The 2pσ level of FN¹⁵⁺ at R = 0.25 bohr

An electron in ℝ³ has H = −½Δ − 9/r_A − 7/r_B in atomic units, with A and B fixed 0.25 apart. In ξ = (r_A+r_B)/0.25 and η = (r_B−r_A)/0.25, 2pσ has axial angular momentum m = 0, no node in ξ and one node in η. We enclose the 2pσ eigenvalue E.

Bounds are rounded outwards (lower ones down, upper ones up). Gaps and percentages come from the printed numbers, unless stated otherwise.

At R = 0 the level is the 2p state of charge 16, at −32. 1sσ and 2pσ never cross, so at large R they end at −81/2 (n = 1 on A) and −49/2 (n = 1 on B), 2pσ with parabolic numbers n₁ = 0, n₂ = 0.

With E = −32p², 2r_Ar_B(H−E) splits into
X = −∂(ξ²−1)∂ + p²(ξ²−1) − 4ξ on ξ > 1 and Y = −∂(1−η²)∂ + p²(1−η²) − 0.5η on |η| < 1.
Let α be X's lowest eigenvalue, and β Y's second. Both grow with p, and they cancel at the p of 2pσ. So any p and λ with α ≥ λ ≥ −β prove E ≥ −32p², and the reverse inequalities prove the reverse.

For a lower bound take p = 1.15 and λ = −2.55, and put ν = 4/2p = 40/23 and x = 2.3(ξ−1). Expand in Laguerre functions, f = e^(−x/2) Σ cₖLₖ(x). X is the diagonal 4.6(k+1/2) − ν(ν−1) − 4, plus D†D with D = x d/dx + x/2 − 17/23. D†D is a sum of squares that link neighbouring k. Dropping the squares that reach k ≥ 2 can only lower X + 2.55. It leaves a diagonal tail ≥ 8.76 and this form, exact in the proof and rounded here:
−0.4354c₀² + 4.165c₁² + (0.7391c₀ + c₁)².
Gaussian elimination, here and below on the exact form, gives the pivots 0.111 (c₀), 0.237 (c₁). Each negative one counts an eigenvalue under λ, and with no negative pivot, α ≥ −2.55.

On series Σ (2l+1)uₗPₗ(η) of Legendre polynomials, Y − 2.55 has the form Σ [(2l+1)(l²+l−3.05)uₗ² + 0.5(l+1)(uₗ−uₗ₊₁)² + 1.3225(l+1)(l+2)(uₗ−uₗ₊₂)²/(2l+3)]. Dropping the squares that reach l ≥ 5 leaves a tail ≥ 26.95 and this symmetric 5×5 band matrix:
l | diagonal | to l+1 | to l+2 | pivot
0 | −1.668 | −0.5 | −0.8817 | −1.67
1 | −0.063 | −1 | −1.587 | 0.0869
2 | 20.40 | −1.5 | −2.267 | 14.6
3 | 67.74 | −2 | – | 23.5
4 | 156.8 | – | – | 156
With one negative pivot, β ≥ 2.55 and E ≥ −32(1.15)² ≥ −42.32.

For an upper bound keep every square, but set the coefficients with k ≥ 2 or l ≥ 5 to zero, which can only raise α and β. At p = 1.145, λ = −2.56 and ν = 400/229, X + 2.56 gives
−0.4543c₀² + 4.126c₁² + (0.7467c₀ + c₁)² + (−0.2533c₁)²,
which is about −0.053 at (c₀, c₁) = (6, −1), so α < −2.56. Y − 2.56 gives Σ [(2l+1)(l²+l−3.06)uₗ² + 0.5(l+1)(uₗ−uₗ₊₁)² + 1.311025(l+1)(l+2)(uₗ−uₗ₊₂)²/(2l+3)]:
l | diagonal | to l+1 | to l+2 | pivot
0 | −1.686 | −0.5 | −0.8740 | −1.69
1 | −0.1068 | −1 | −1.573 | 0.0415
2 | 20.32 | −1.5 | −2.247 | 7.55
3 | 70.57 | −2 | – | −105
4 | 162.8 | – | – | 163
With 2 negative pivots, β < 2.56 and E < −41.95.

Keeping N Laguerre and L Legendre terms, and tuning p, gives these bounds on E. The spreads are the distances between the two bounds on α, and on β, at the true p.
N | L | α spread | β spread | lower | upper | gap/(−E) | time
0 | 0 | – | – | −70.5 | none | – | 5 ms
2 | 3 | 0.001 | 0.5 | −51.9 | −41.9 | 24% | 8 ms
2 | 5 | 0.001 | 0.0005 | −42.147 | −42.119 | 0.066% | 6 ms
3 | 7 | 5×10⁻⁵ | 7×10⁻⁸ | −42.12529 | −42.12460 | 0.0016% | 7 ms
4 | 7 | 3×10⁻⁶ | 7×10⁻⁸ | −42.124860 | −42.124809 | 0.00012% | 6 ms
5 | 7 | 4×10⁻⁷ | 7×10⁻⁸ | −42.1248310 | −42.1248246 | 1.5×10⁻⁵% | 8 ms
6 | 9 | 5×10⁻⁸ | <10⁻¹¹ | −42.12482704 | −42.12482630 | 1.8×10⁻⁶% | 8 ms
The first row, with no squares, solves 2p + 2/p − 4/p² = 2.5. With long cuts but one whole group of squares omitted, the bound is −53.2 without p²(1−η²) (26% too low), −51.0 without 0.5(1−η) (21% too low) and −47.5 without D†D (13% too low).

Uncertified, the eigenfunctions of X and Y for 2pσ have ⟨ξ⟩ = 1.574, ⟨ξ²⟩ = 2.779, ⟨η⟩ = −0.155 and ⟨η²⟩ = 0.604. So ⟨1/r_A⟩ = 8(1.574 − 0.155)/(2.779 − 0.604) = 5.22, ⟨1/r_B⟩ = 8(1.574 + 0.155)/(2.779 − 0.604) = 6.36. Their unrounded values give ⟨−½Δ⟩ = 49.4 and, by the virial theorem, dE/dR = −29.

Changing the number of η nodes from 1, cuts that reach a gap of 0.01% before rounding give:
level | ξ, η nodes | p | N | L | E
1sσ | 0, 0 | 1.5 | 3 | 5 | [−71.922, −71.917]
2pσ | 0, 1 | 1.1 | 3 | 6 | [−42.126, −42.124]
3dσ | 0, 2 | 0.69 | 3 | 5 | [−15.078, −15.076]
4fσ | 0, 3 | 0.50 | 4 | 6 | [−8.1037, −8.1035]
5gσ | 0, 4 | 0.40 | 5 | 7 | [−5.1436, −5.1435]